Where are the electrons of Bi³⁰⁺?

Bi³⁰⁺ (iodine-like bismuth) has 53 electrons and a fixed nucleus, with H = Σᵢ(−½∇ᵢ² − 83/rᵢ) + W (continuum, nonrelativistic, atomic units), where W sums 1/rᵢⱼ over 1378 pairs. Let n count the electrons within R of the nucleus. Bound ⟨n⟩ in an exact ground state, of energy E, for R = 0.024, 0.084, 0.23, 0.47 and 0.66 bohr.

Bounds are rounded outwards (lower ones down, upper ones up). The gap and percentages come from the printed numbers.

The Hartree–Fock determinant [Kr] 4d¹⁰ 4f⁷ ⁸S° gives E ≤ −19657. So for any number t, a lower bound L on H + tn gives, in the ground state, t⟨n⟩ ≥ L − E ≥ L + 19657. Smearing the 53 electrons to Gaussians of width s lowers their repulsion, and their difference from a screening charge (charges q shaped like exp(−r²/a²)) has a positive Coulomb energy. Dropping that square gives Onsager's inequality W ≥ Σᵢu(rᵢ) − D, with u(r) = maxₛ[Σq erf(r/√(a² + s²))/r − 1/(√(2π)s)] and D = ΣΣqq′/√(π(a² + a′²)). That leaves independent electrons, whose lowest levels we add up. At t = 0, (q, a) = (1.6, 0.017), (5.4, 0.049), (15.7, 0.12), (30.3, 0.33) gives D ≤ 5634.36 (the unrounded sum of self-energies near 60.1, 237, 819, 1110 and cross terms near 188, 234, 166, 738, 553, 1529). At a few radii, with one term for each Gaussian and the smeared electron's self-energy last, adding the terms as rounded:

r | best s | u(r) | screened charge 83 − ru
0.01 | 0.012 | 81 + 119 + 147 + 104 − 33 = 418 | 78.8
0.02 | 0.015 | 63 + 113 + 145 + 103 − 27 = 397 | 75.1
0.05 | 0.024 | 31.5 + 86.9 + 137.1 + 102.6 − 16.6 = 341.5 | 65.9
0.1 | 0.038 | 16.0 + 52.8 + 116.0 + 99.9 − 10.5 = 274.2 | 55.6
0.2 | 0.065 | 8.0 + 27.0 + 75.5 + 90.8 − 6.1 = 195.2 | 44.0
0.5 | 0.15 | 3.20 + 10.80 + 31.39 + 57.50 − 2.66 = 100.23 | 32.9
1 | 0.39 | 1.60 + 5.40 + 15.69 + 30.13 − 1.02 = 51.80 | 31.2

Lower bounds on the filled levels of −½∇² − 83/r + u are 1s² −3043.66, 2s² −550.88, 2p⁶ −534.01, 3s² −162.53, 3p⁶ −154.15, 3d¹⁰ −138.03, 4s² −63.45, 4p⁶ −59.63, 4d¹⁰ −52.48, 4f⁷ −42.98, so E ≥ −14333.74 − 5634.36 ≥ −19969. That gap, 312 or 1.6% of the upper bound's size, gets divided by t, so t can't be small, while a large t distorts the atom.

The term tn is a barrier of radius R for t > 0, which bounds the count from below, and a well for t < 0, which bounds it from above. The screening is refitted each time. The table has the best t tried from a round series, and, if that gives information, a smaller and a larger one.

R | t | L | count
0.024 | 700 | −18649 | ≥ 1.4
0.024 | 1500 | −17305 | ≥ 1.5
0.024 | 3000 | −15366 | ≥ 1.4
0.024 | −700 | −21432 | ≤ 2.6
0.024 | −1500 | −23313 | ≤ 2.5
0.024 | −3000 | −27720 | ≤ 2.7
0.084 | 150 | −18528 | ≥ 7.5
0.084 | 300 | −17241 | ≥ 8.0
0.084 | 700 | −14836 | ≥ 6.8
0.084 | −150 | −21577 | ≤ 12.8
0.084 | −300 | −23390 | ≤ 12.5
0.084 | −700 | −29355 | ≤ 13.9
0.23 | 50 | −18619 | ≥ 20.7
0.23 | 100 | −17388 | ≥ 22.6
0.23 | 200 | −15611 | ≥ 20.2
0.23 | −30 | −20833 | ≤ 39.2
0.23 | −70 | −22067 | ≤ 34.5
0.23 | −150 | −25006 | ≤ 35.7
0.47 | 20 | −19078 | ≥ 28.9
0.47 | 50 | −17962 | ≥ 33.9
0.47 | 100 | −16439 | ≥ 32.1
0.47 | −200 | −30263 | ≤ 53.1 (no information)
0.47 | −500 | −46091 | ≤ 52.9
0.47 | −1000 | −72549 | ≤ 52.9
0.66 | 20 | −18943 | ≥ 35.7
0.66 | 50 | −17657 | ≥ 40.0
0.66 | 100 | −16126 | ≥ 35.3
0.66 | −700 | −57023 | ≤ 53.4 (no information)

For the barrier of height 1500 and radius 0.024, (q, a) = (1.3, 0.019), (6.2, 0.054), (15.5, 0.13), (29.7, 0.33) gives D ≤ 5443.10 and, per electron, the lower bounds 1s² −2040.00, 2p⁶ −494.88, 2s² −469.98, 3s² −145.65, 3p⁶ −144.95, 3d¹⁰ −140.83, 4s² −59.03, 4p⁶ −57.32, 4d¹⁰ −53.46, 4f⁷ −43.80, so H + tn ≥ −11861.72 − 5443.10 ≥ −17305. Hence ⟨n⟩ ≥ (−17305 + 19657)/1500 ≥ 1.5.

For the well of depth 1500 and radius 0.024, (q, a) = (1.9, 0.016), (5.6, 0.042), (15.5, 0.12), (29.7, 0.32) gives D ≤ 5898.45 and, per electron, the lower bounds 1s² −4210.23, 2p⁶ −620.39, 2s² −601.22, 3p⁶ −173.00, 3s² −172.27, 3d¹⁰ −134.86, 4s² −66.33, 4p⁶ −64.99, 4d¹⁰ −51.84, 4f⁷ −42.38, so H + tn ≥ −17414.04 − 5898.45 ≥ −23313. Hence ⟨n⟩ ≤ (−23313 + 19657)/(−1500) ≤ 2.5.

Taking the best rows, and that the count lies between 0 and 53:

R | subshells with ⟨r⟩ < R | determinant's count | certified count | enclosed charge 83 − ⟨n⟩
0.024 | 1s | 2.0 | 1.5 to 2.5 | 80.5 to 81.5
0.084 | 1s 2s 2p | 10.0 | 8.0 to 12.5 | 70.5 to 75.0
0.23 | 1s 2s 2p 3s 3p 3d | 27.7 | 22.6 to 34.5 | 48.5 to 60.4
0.47 | 1s 2s 2p 3s 3p 3d 4s 4p 4d 4f | 46.2 | 33.9 to 52.9 | 30.1 to 49.1
0.66 | 1s 2s 2p 3s 3p 3d 4s 4p 4d 4f | 52.0 | 40.0 to 53.0 | 30.0 to 43.0

The intervals span 50%, 45%, 43%, 41% and 25% of the determinant's counts. On average at most 13.0 electrons lie beyond 0.66 bohr.